Sturmian bounds for HeH₅⁶⁺ as a piece of the diamond lattice

Nuclei 1–6, of charges 1, 1, 2, 1, 1, 1, are fixed at (0,1,2), (1,0,1), (2,1,0), (3,2,1), (4,1,2) and (4,3,0), in units of 1.2/√3. An electron in ℝ³, at distances r₁, …, r₆ from them, has H = −½Δ − 1/r₁ − 1/r₂ − 2/r₃ − 1/r₄ − 1/r₅ − 1/r₆ in atomic units. We enclose its ground energy E.

Bounds are rounded outwards (lower ones down, upper ones up), and the ratios Mv/v up for E's lower bound and down for its upper one. Gaps and percentages of −E come from the printed bounds.

The point group is C₁, and no two sites are equivalent. The table gives the distances Rᵢⱼ, the potential of the other charges Zⱼ, and ⟨H⟩ (rounded up) in each nucleus's own 1s orbital. Distances, overlaps and matrices are shown rounded, but used unrounded.
site | to 1 | to 2 | to 3 | to 4 | to 5 | to 6 | Σ Zⱼ/Rᵢⱼ | 1s energy
1 | 0 | 1.2 | 1.96 | 2.30 | 2.77 | 3.39 | 2.94 | −3.19
2 | 1.2 | 0 | 1.2 | 1.96 | 2.30 | 3.02 | 3.78 | −3.73
3 | 1.96 | 1.2 | 0 | 1.2 | 1.96 | 1.96 | 3.20 | −5.14
4 | 2.30 | 1.96 | 1.2 | 0 | 1.2 | 1.2 | 4.28 | −4.06
5 | 2.77 | 2.30 | 1.96 | 1.2 | 0 | 1.96 | 3.16 | −3.38
6 | 3.39 | 3.02 | 1.96 | 1.2 | 1.96 | 0 | 2.99 | −3.22
Site 3 gives E ≤ −5.14, and merging all 7 units of charge gives E ≥ −24.5.

In the inner product of −½Δ + k²/2, k/rᵢ = Σₙ Pᵢₙ/n, where Pᵢₙ projects on the n² Sturmians of shell n about site i (hydrogen orbitals, all with exponent k). So H ≥ −k²/2 exactly when K = Σ ZᵢPᵢₙ/n is at most k (Birman–Schwinger). Past shell N, replacing 1/n by 1/(N+1) raises K and gives a lower bound on E, while replacing it by 0 gives an upper bound. As Σₙ Pᵢₙ = 1, either leaves a finite matrix.

For N = 1, K ≤ 3.5 + ½Σ ZᵢPᵢ₁, and that sum's nonzero eigenvalues are those of Mᵢⱼ = S(Rᵢⱼ)Zⱼ, with the overlap S(R) = (1+kR)e^(−kR). For a positive v, the top one lies between the least and greatest (Mv)ᵢ/vᵢ (Collatz–Wielandt). At k = 4.6, S(1.2) = 0.026, S(1.96) = 0.0012 and the rest are under 0.0005. Here are M and a v:
M | 1 | 2 | 3 | 4 | 5 | 6 | v | Mv/v
1 | 1 | 0.026 | 0.002 | <0.001 | <0.001 | <0.001 | 1 | 1.029
2 | 0.026 | 1 | 0.052 | 0.001 | <0.001 | <0.001 | 1 | 1.080
3 | 0.001 | 0.026 | 2 | 0.026 | 0.001 | 0.001 | 1 | 2.056
4 | <0.001 | 0.001 | 0.052 | 1 | 0.026 | 0.026 | 1 | 1.106
5 | <0.001 | <0.001 | 0.002 | 0.026 | 1 | 0.001 | 1 | 1.031
6 | <0.001 | <0.001 | 0.002 | 0.026 | 0.001 | 1 | 1 | 1.030
So K ≤ 3.5 + 2.056/2 ≤ 4.6, and E ≥ −10.58.
For the upper bound, K ≥ Σ ZᵢPᵢ₁. At k = 2.25, S(1.2) = 0.249, S(1.96) = 0.066, S(2.30) = 0.035, S(2.77) = 0.014, S(3.02) = 0.0087 and S(3.39) = 0.0042. Here are M and a v:
M | 1 | 2 | 3 | 4 | 5 | 6 | v | Mv/v
1 | 1 | 0.249 | 0.132 | 0.035 | 0.014 | 0.004 | 2 | 2.261
2 | 0.249 | 1 | 0.497 | 0.066 | 0.035 | 0.009 | 4 | 2.471
3 | 0.066 | 0.249 | 2 | 0.249 | 0.066 | 0.066 | 10 | 2.263
4 | 0.035 | 0.066 | 0.497 | 1 | 0.249 | 0.249 | 5 | 2.260
5 | 0.014 | 0.035 | 0.132 | 0.249 | 1 | 0.066 | 2 | 2.429
6 | 0.004 | 0.009 | 0.132 | 0.249 | 0.066 | 1 | 2 | 2.367
So K reaches 2.260 ≥ 2.25, and E ≤ −2.53125.

More shells, with k tuned, give these bounds in interval arithmetic.
N | functions | tail 7/(N+1) | lower | upper | gap/(−E) | time
1 | 6 | 7/2 | −10.2 | −2.5 | 146% | 30 ms
2 | 30 | 7/3 | −6.86 | −3.53 | 63% | 20 ms
3 | 84 | 7/4 | −5.82 | −4.37 | 27% | 30 ms
4 | 180 | 7/5 | −5.52 | −4.90 | 12% | 50 ms
6 | 546 | 1 | −5.38 | −5.22 | 3.0% | 0.2 s
8 | 1224 | 7/9 | −5.345 | −5.276 | 1.3% | 1.4 s
9 | 1710 | 7/10 | −5.338 | −5.288 | 0.95% | 2.8 s
From N = 6 to 9 the gap falls like N^−2.9. The upper bound passes site 3's −5.14 by N = 6. An uncertified Ritz calculation in 303 Gaussians gives −5.318.

A cut only misprices the weight beyond it. Here, uncertified, are the N = 9 trial state's weights ⟨Pᵢₙ⟩ in percent, the Gaussians' ⟨1/rᵢ⟩ = −∂E/∂Zᵢ, and the same derivative of the N = 2 lower bound.
site | n=1 | 2 | 3 | 4 | 5 | 6 | n>6 | ⟨1/rᵢ⟩ | at N=2
1 | 0.7 | 4.8 | 17.9 | 32.0 | 24.8 | 8.1 | 11.7 | 0.540 | 1.17
2 | 7.9 | 24.8 | 36.8 | 20.0 | 4.7 | 1.9 | 3.9 | 0.862 | 1.25
3 | 68.7 | 24.2 | 5.6 | 1.1 | 0.2 | 0.1 | 0.1 | 1.88 | 3.45
4 | 14.3 | 30.4 | 32.9 | 13.9 | 3.2 | 1.7 | 3.6 | 0.988 | 1.26
5 | 1.3 | 7.3 | 22.2 | 31.9 | 19.7 | 6.2 | 11.4 | 0.579 | 1.17
6 | 0.9 | 5.5 | 18.7 | 30.6 | 23.0 | 9.0 | 12.3 | 0.546 | 1.17
So ⟨−½Δ⟩ ≈ −5.318 + 0.540 + 0.862 + 2×1.88 + 0.988 + 0.579 + 0.546 ≈ 2.0. Cutting only some sites from 6 shells to 2 drops the lower bound from −5.376 to −5.643 for {6} (5.0% of −E), −5.641 for {1} (5.0%), −5.624 for {5} (4.7%), −5.484 for {2} (2.0%), −5.469 for {4} (1.8%) and −5.386 for {3} (0.19%).

Changing the charge of {4}, at N = 6:
charge | E
0.25 | [−4.70, −4.54]
0.5 | [−4.92, −4.75]
0.75 | [−5.14, −4.98]
1 | [−5.38, −5.22]
1.25 | [−5.64, −5.48]
1.5 | [−5.92, −5.77]
E is concave in it, with slope −⟨1/r₄⟩. So the chords from 1 to 0.25 and 1.5 prove 0.69 ≤ ⟨1/r₄⟩ ≤ 1.40.